Charge transfer with three strictly correlated electrons on 8 sites of a simple cubic lattice

A finite lattice model has three electrons, at most one per site. The sites are A (0,0,0), B (0,0,1), C (3,1,0), D (3,0,1), E (3,1,1), F (3,1,2), G (3,2,2), H (3,1,3). The Coulomb pair energy 100/r is rounded to w = 100, 71, 50, 45, 33, 32, 30, 27, 24, 23 at squared distances r² = 1, 2, 4, 5, 9, 10, 11, 14, 17, 19. For 0 ≤ x ≤ 0.9 the mean occupations are ρ = A 1 − x, B 1 − x, C 0.3, D 0.2, E 0.2, F 0.2, G 0.1 + x, H x. A plan is a mixture of configurations (lists of occupied sites) with these means, and V(x) is the least mean repulsion of any plan.

The pair energies are
    B  C  D   E   F   G   H
A 100 32 32  30  27  24  23
B     30 33  32  30  27  27
C        71 100  50  45  33
D           100  71  45  45
E               100  71  50
F                   100 100
G                        71

Lower bounds. For a potential u on the sites, let c be the least of repulsion minus summed u over the 56 configurations. Averaging over a plan gives V(x) ≥ c + Σ u_i ρ_i(x), a line of slope u_G + u_H − u_A − u_B. Each u below is optimal at the stated x, and a configuration that attains c is in brackets.
1. At x = 0, u = (72, 74, 21, 24, 21, 16, 10, 0) has c = 162 − 167 = −5 (ABC) and Σuρ = 165.5 − 136x, so V ≥ 160.5 − 136x.
2. At x = 0.9, u = (0, 6, 31, 43, 74, 153, 121, 120) has c = 151 − 274 = −123 (AFG) and Σuρ = 81.4 + 235x, so V ≥ −41.6 + 235x.
3. Lines 1 and 2 cross at x ≈ 0.54, where u = (0, 5, 31, 34, 59, 82, 74, 52) has c = 125 − 133 = −8 (AEG) and Σuρ = 56.7 + 121x, so V ≥ 48.7 + 121x.
4. Lines 1 and 3 cross at x ≈ 0.44, where u = (47, 51, 0, 3, 17, 40, 32, 20) has c = 157 − 138 = 19 (ABF) and Σuρ = 113.2 − 46x, so V ≥ 132.2 − 46x.
5. Lines 2 and 3 cross at x ≈ 0.79, where u = (0, 6, 31, 43, 74, 101, 89, 68) has c = 103 − 142 = −39 (AEH) and Σuρ = 67.8 + 151x, so V ≥ 28.8 + 151x.
6. Lines 1 and 4 cross at x ≈ 0.31, where u = (55, 59, 6, 9, 23, 18, 12, 0) has c = 162 − 137 = 25 (ABE) and Σuρ = 127 − 102x, so V ≥ 152 − 102x.
7. Lines 3 and 5 cross at x ≈ 0.66, where u = (0, 6, 31, 43, 63, 95, 78, 62) has c = 103 − 125 = −22 (AEH) and Σuρ = 63.3 + 134x, so V ≥ 41.3 + 134x.
8. Lines 2 and 5 cross at x ≈ 0.84, where u = (0, 6, 31, 43, 74, 121, 89, 88) has c = 103 − 162 = −59 (AEH) and Σuρ = 71.8 + 171x, so V ≥ 12.8 + 171x.
9. Lines 1 and 6 cross at x = 0.25, where u = (57, 59, 8, 9, 23, 18, 12, 0) has c = 162 − 139 = 23 (ABE) and Σuρ = 129.6 − 104x, so V ≥ 152.6 − 104x.
10. Lines 4 and 6 cross at x ≈ 0.35, where u = (49, 53, 0, 3, 17, 38, 32, 20) has c = 157 − 140 = 17 (ABF) and Σuρ = 116.8 − 50x, so V ≥ 133.8 − 50x.
11. Lines 3 and 7 cross at x ≈ 0.57, where u = (0, 6, 31, 38, 63, 90, 78, 57) has c = 103 − 120 = −17 (AEH) and Σuρ = 61.3 + 129x, so V ≥ 44.3 + 129x.
12. Lines 5 and 7 cross at x ≈ 0.74, where u = (0, 6, 31, 43, 68, 95, 83, 62) has c = 103 − 130 = −27 (AEH) and Σuρ = 64.8 + 139x, so V ≥ 37.8 + 139x.
13. Lines 1 and 9 cross at x ≈ 0.25, where u = (72, 74, 23, 24, 23, 18, 12, 0) has c = 162 − 169 = −7 (ABC) and Σuρ = 167.1 − 134x, so V ≥ 160.1 − 134x.

Upper bounds. At both ends, and wherever the highest line changes, a plan attains it:
x = 0: 0.3 ABC + 0.2 ABD + 0.2 ABE + 0.2 ABF + 0.1 ABG costs 0.3·162 + 0.2·165 + 0.2·162 + 0.2·157 + 0.1·151 = 160.5.
Lines 1 and 13, x = 0.4/2 = 0.2: 0.2 ABE + 0.2 ABF + 0.2 ADG + 0.2 BCH + 0.1 ABC + 0.1 ABG costs 0.2·162 + 0.2·157 + 0.2·101 + 0.2·90 + 0.1·162 + 0.1·151 = 133.3.
Lines 13 and 9, x = 7.5/30 = 0.25: 0.2 ABE + 0.2 ABF + 0.2 ADG + 0.2 BCH + 0.1 ABG + 0.05 ACH + 0.05 BCG costs 0.2·162 + 0.2·157 + 0.2·101 + 0.2·90 + 0.1·151 + 0.05·88 + 0.05·102 = 126.6.
Lines 9 and 6, x = 0.6/2 = 0.3: 0.2 ABF + 0.2 ADG + 0.2 BCH + 0.1 ABE + 0.1 ABG + 0.1 AEH + 0.1 BCG costs 0.2·157 + 0.2·101 + 0.2·90 + 0.1·162 + 0.1·151 + 0.1·103 + 0.1·102 = 121.4.
Lines 6 and 10, x = 18.2/52 = 0.35: 0.2 ABF + 0.2 AEH + 0.15 ADG + 0.15 BCG + 0.15 BCH + 0.1 ABG + 0.05 BDG costs 0.2·157 + 0.2·103 + 0.15·101 + 0.15·102 + 0.15·90 + 0.1·151 + 0.05·105 = 116.3.
Lines 10 and 4, x = 1.6/4 = 0.4: 0.2 ABF + 0.2 AEH + 0.2 BCG + 0.1 ADG + 0.1 AGH + 0.1 BCH + 0.1 BDG costs 0.2·157 + 0.2·103 + 0.2·102 + 0.1·101 + 0.1·118 + 0.1·90 + 0.1·105 = 113.8.
Lines 4 and 3, x = 83.5/167 = 0.5: 0.3 AGH + 0.2 AEH + 0.2 BCF + 0.2 BDG + 0.1 BCG costs 0.3·118 + 0.2·103 + 0.2·110 + 0.2·105 + 0.1·102 = 109.2.
Lines 3 and 11, x = 4.4/8 = 0.55: 0.3 AGH + 0.2 BCF + 0.2 BDG + 0.15 AEH + 0.1 CGH + 0.05 BEG costs 0.3·118 + 0.2·110 + 0.2·105 + 0.15·103 + 0.1·149 + 0.05·130 = 115.25.
Lines 11 and 7, x = 3/5 = 0.6: 0.2 AEH + 0.2 AGH + 0.2 BDG + 0.2 CGH + 0.1 BCF + 0.1 BFG costs 0.2·103 + 0.2·118 + 0.2·105 + 0.2·149 + 0.1·110 + 0.1·157 = 121.7.
Lines 7 and 12, x = 3.5/5 = 0.7: 0.3 CGH + 0.2 AEH + 0.2 BFG + 0.1 AGH + 0.1 BDG + 0.1 DGH costs 0.3·149 + 0.2·103 + 0.2·157 + 0.1·118 + 0.1·105 + 0.1·161 = 135.1.
Lines 12 and 5, x = 9/12 = 0.75: 0.3 CGH + 0.2 BFG + 0.2 DGH + 0.15 AEH + 0.1 AGH + 0.05 BEG costs 0.3·149 + 0.2·157 + 0.2·161 + 0.15·103 + 0.1·118 + 0.05·130 = 142.05.
Lines 5 and 8, x = 16/20 = 0.8: 0.3 CGH + 0.2 BFG + 0.2 DGH + 0.1 AEH + 0.1 AGH + 0.1 EGH costs 0.3·149 + 0.2·157 + 0.2·161 + 0.1·103 + 0.1·118 + 0.1·192 = 149.6.
Lines 8 and 2, x = 54.4/64 = 0.85: 0.3 CGH + 0.2 DGH + 0.2 EGH + 0.15 BFG + 0.1 AGH + 0.05 AFH costs 0.3·149 + 0.2·161 + 0.2·192 + 0.15·157 + 0.1·118 + 0.05·150 = 158.15.
x = 0.9: 0.3 CGH + 0.2 DGH + 0.2 EGH + 0.1 AGH + 0.1 BFG + 0.1 FGH costs 0.3·149 + 0.2·161 + 0.2·192 + 0.1·118 + 0.1·157 + 0.1·271 = 169.9.
Mixing neighbouring plans attains it in between, so V is exact throughout. Its greatest sag below its end-to-end chord is 56.52, and relative to that the largest gap was 50% with 2 lines, 19% with 3, 6.8% with 4, 3.9% with 5, 2.2% with 6, 1.3% with 7, 0.33% with 8 or 9, 0.31% with 10 or 11 and 0.17% with 12.

At a kink two potentials are optimal, so their difference stops a combination of counts n from fluctuating:
x | slope | in every optimal plan
0.2 | −136 → −134 | n(CEFG) = 1
0.25 | −134 → −104 | n(EFGH) = 1
0.3 | −104 → −102 | n(AC) = 1
0.35 | −102 → −50 | n(FGH) = 1
0.4 | −50 → −46 | n(F) − n(AB) = −1
0.5 | −46 → 121 | 89n(A) + 88n(B) + 11n(CD) + 10n(H) = 99, and also n(AB) = 1
0.55 | 121 → 129 | 4n(F) + n(H) − 3n(B) − 4n(AC) = −3
0.6 | 129 → 134 | n(DFH) = 1
0.7 | 134 → 139 | n(EG) = 1
0.75 | 139 → 151 | n(EFGH) = 2
0.8 | 151 → 171 | n(FH) = 1
0.85 | 171 → 235 | n(FGH) = 2
For any bias b between −46 and 121, V(x) − bx is least at x = 0.5.